Weighted clusters for the transverse-field Ising antiferromagnet on the pyrochlore lattice, h = 1.5

Spins 1/2 with Pauli matrices X, Y, Z sit on the infinite pyrochlore lattice (corner-sharing tetrahedra). Its 3D cell has four sites (A1 to A4), and A2(0,0,−1) is A2 shifted by (0,0,−1) cells. Each cell's twelve bonds are equivalent, with J = 1: A1–A2, A1–A2(0,0,−1), A1–A3, A1–A3(1,0,0), A1–A4, A1–A4(0,1,0), A2–A3, A2–A3(1,0,1), A2–A4, A2–A4(0,1,1), A3–A4, A3–A4(−1,1,0).
H = Σ J ZᵢZⱼ − h Σ Xᵢ counts each bond once, with h = 1.5. Bound the ground-state energy per site, e.

Bounds are rounded outwards (lower ones down, upper ones up), and a tiny safety margin can shift even round values. Unless stated otherwise, gaps and percentages come from the printed numbers.

Let z be the mean of ⟨ZZ⟩ over the bonds and x that of ⟨X⟩ over the sites. Then e = 3z − 1.5 x. A site's X term anticommutes with its half of its bonds, of norm 3. Their squares add, so e ≥ −√(1.5² + 3²) ≥ −3.3542.

Any state bounds e from above. These repeat a unit along the given cell vectors, perhaps with commuting or disjoint gates on top, so that interval arithmetic can evaluate them on the infinite lattice.
optimized unit | repeated by | e ≤
four unentangled spins | (1,0,0) (0,1,0) (0,0,1) | −1.5625 + 10⁻⁶
four spins with 12 commuting gates exp(−iθSᶻSᶻ), one a bond, in local axes | (1,0,0) (0,1,0) (0,0,1) | −1.7783
one 16-site cluster | (1,1,1) (1,−1,1) (1,−1,−1) | −1.7166
one 16-site cluster joined by four 4-site gates | (1,1,1) (1,−1,1) (1,−1,−1) | −1.7926

For Anderson's cluster bound, spread one cell's total couplings, 12 for z and −6 for x, over the matching terms in a cluster, to make an operator W. Averaged over its symmetry copies, ⟨W⟩ = 4e in the ground state, so e ≥ λ/4 for its lowest eigenvalue λ. The weights can be tuned, and other terms added with weights that cancel over equivalent places, since neither changes that average. These are six of 42 clusters tried with tuned weights, each the best trade-off of bound and simplicity in its size range, except II, picked as a weaker contrast:
I, A1 with four of its six neighbours: A1, A2(0,0,−1), A3(1,0,0), A4(0,1,0), A2
II, a hexagon: A1, A2, A3(1,0,1), A1(1,0,1), A2(1,0,0), A3(1,0,0)
III, A1 with its six neighbours: A1, A2, A3, A4, A2(0,0,−1), A3(1,0,0), A4(0,1,0)
IV, A1 with its six neighbours and two further sites: A1, A2(0,0,−1), A3(1,0,0), A4(0,1,0), A2, A3, A4, A3(0,0,−1), A4(0,0,−1)
V, a bond with its eight neighbours: A1, A2, A3, A4, A1(0,0,1), A2(0,0,−1), A3(1,0,0), A4(0,1,0), A3(1,0,1), A4(0,1,1)
VI, a tetrahedron with nine of its twelve neighbours: A1, A2, A3, A4, A2(0,0,−1), A2(−1,0,−1), A2(0,−1,−1), A1(−1,0,0), A1(0,−1,0), A3(1,0,0), A4(0,1,0), A3(1,−1,0), A4(−1,1,0)

The table has certified lower bounds on e, with the number of free weights in brackets. The gap is from a row's best bound to the best trial state's energy, relative to that energy's magnitude, 1.7926.
cluster | sites | bonds | equal weights | tuned weights | added pair terms | added three-site terms | gap | seconds
I | 5 | 7 | −2.0313 | −1.9188 (7) | −1.8580 (15) | −1.8558 (33) | 3.5% | 0.1
II | 6 | 6 | −3.1924 | none free | none free | none free | 78% | <0.1
III | 7 | 12 | −1.9072 | −1.8600 (2) | −1.8293 (4) | −1.8286 (9) | 2.0% | 0.4
IV | 9 | 15 | −1.9367 | −1.8538 (14) | −1.8290 (50) | −1.8278 (251)* | 2.0% | 49
V | 10 | 18 | −1.8988 | −1.8392 (9) | −1.8176 (30) | −1.8153 (133) | 1.3% | 30
VI | 13 | 24 | −1.8945 | −1.8280 (8) | −1.8160 (33) | not run | 1.3% | 58
A * marks a search that stopped early. On V, tuned weights close 56% of the gap from −1.8988, added pair terms 20% and added three-site terms 2.2%. The 5 sites of I beat the 6 of II by 1.3366.

Number the sites of V from 1 to 10. Each row's terms share its weight evenly.
for | terms | equal weight | mean in a ground state of that W | tuned weight
z | 1–2 | 2/3 | −0.223 | 1.57
z | 1–3, 1–4, 2–3, 2–4 | 8/3 | −0.202 | 4.5
z | 1–6, 2–5 | 4/3 | −0.208 | 1.33
z | 1–7, 1–8, 2–9, 2–10 | 8/3 | −0.208 | 2.67
z | 3–4 | 2/3 | −0.191 | 0.73
z | 5–9, 5–10, 6–7, 6–8 | 8/3 | −0.192 | 0.8
z | 7–8, 9–10 | 4/3 | −0.192 | 0.4
x | 1, 2 | −1.2 | 0.777 | −5.14
x | 3, 4 | −1.2 | 0.882 | −0.78
x | 5, 6 | −1.2 | 0.886 | −0.03
x | 7, 8, 9, 10 | −2.4 | 0.886 | −0.05
Equal weights let x be 0.777 on site 1 but 0.886 on the equivalent site 7. Tuning gives these two terms the weights −2.6 and −0.013, and both means become 0.858 in a mixture of the tuned W's lowest states. With these rounded weights, interval Cholesky factorization proves W ≥ −7.3566, so e ≥ −1.8392.

That optimum still tells apart operators that the lattice makes equivalent. Added terms equalize the sets (a), (b) and (c) in turn, each the best of up to four tried, using nine of the 21 further free weights.
set | added terms | mean just before its turn | weight
(a) | Y₁Y₂ | 0.198 | −0.609
(a) | Y₁Y₃, Y₁Y₄, Y₂Y₃, Y₂Y₄ | 0.210 | 0.617
(a) | Y₁Y₆, Y₂Y₅ | 0.192 | −0.225
(a) | Y₁Y₇, Y₁Y₈, Y₂Y₉, Y₂Y₁₀ | 0.192 | −0.449
(a) | Y₃Y₄ | 0.344 | 0.046
(a) | Y₅Y₉, Y₅Y₁₀, Y₆Y₇, Y₆Y₈ | 0.343 | 0.413
(a) | Y₇Y₈, Y₉Y₁₀ | 0.343 | 0.207
(b) | Z₁Z₉, Z₁Z₁₀, Z₂Z₇, Z₂Z₈ | 0.035 | −0.569
(b) | Z₃Z₅, Z₄Z₅, Z₃Z₆, Z₄Z₆ | 0.069 | 0.284
(b) | Z₃Z₈, Z₃Z₁₀, Z₄Z₇, Z₄Z₉ | 0.069 | 0.285
(c) | Z₁Z₅, Z₂Z₆ | 0.052 | −0.285
(c) | Z₃Z₇, Z₃Z₉, Z₄Z₈, Z₄Z₁₀ | 0.130 | 0.285
The eleven earlier weights are now 0.939, 4.491, 1.244, 2.489, 0.602, 1.49, 0.745, −4.891, −0.271, −0.279, −0.559. With this rounding, W ≥ −7.2876, so e ≥ −1.8219, a gain of 0.0173. With unrounded weights, the three steps bring 75%, 8% and 17% of the gain. The table's −1.8176 comes from a separate certificate, with all 30 free weights tuned to seven decimals.

The best lower bound is the table's entry for V with added three-site terms, whose certificate isn't printed. So −1.8153 ≤ e ≤ −1.7926, which is 0.2301 to 0.2528 below the unentangled state's −1.5625. Diagonalizing 16 sites with periods (1,1,1) (1,−1,1) (1,−1,−1) gives an uncertified −1.8146.
uncertified mean | optimum of cluster V | best trial state | difference × coefficient in e
z | −0.1722 | −0.1556 | 0.0498
x | 0.8657 | 0.8840 | −0.0275
The last column adds up to 0.0223, which differs from cluster V's gap of 0.0227 owing to rounding.

Retuning cluster V, without added terms, at other values of h gives these bounds, beside its uncertified means:
h | e ≥ | z | x
0 | −1.0001 | −0.33 | 0.00
0.5 | −1.1097 | −0.29 | 0.47
1 | −1.4309 | −0.22 | 0.76
2 | −2.2808 | −0.16 | 0.90
2.5 | −2.7394 | −0.14 | 0.93
3.5 | −3.6843 | −0.11 | 0.96
Used as a trial state at another h, the original ground state has energy e + (−x)(h − 1.5), which can't be below that row's bound. Since e ≤ −1.7926, h = 3.5 gives x ≤ (−3.6843 + 1.7926)/(−2) ≤ 0.946 and h = 1 gives x ≥ (−1.4309 + 1.7926)/0.5 ≥ 0.723.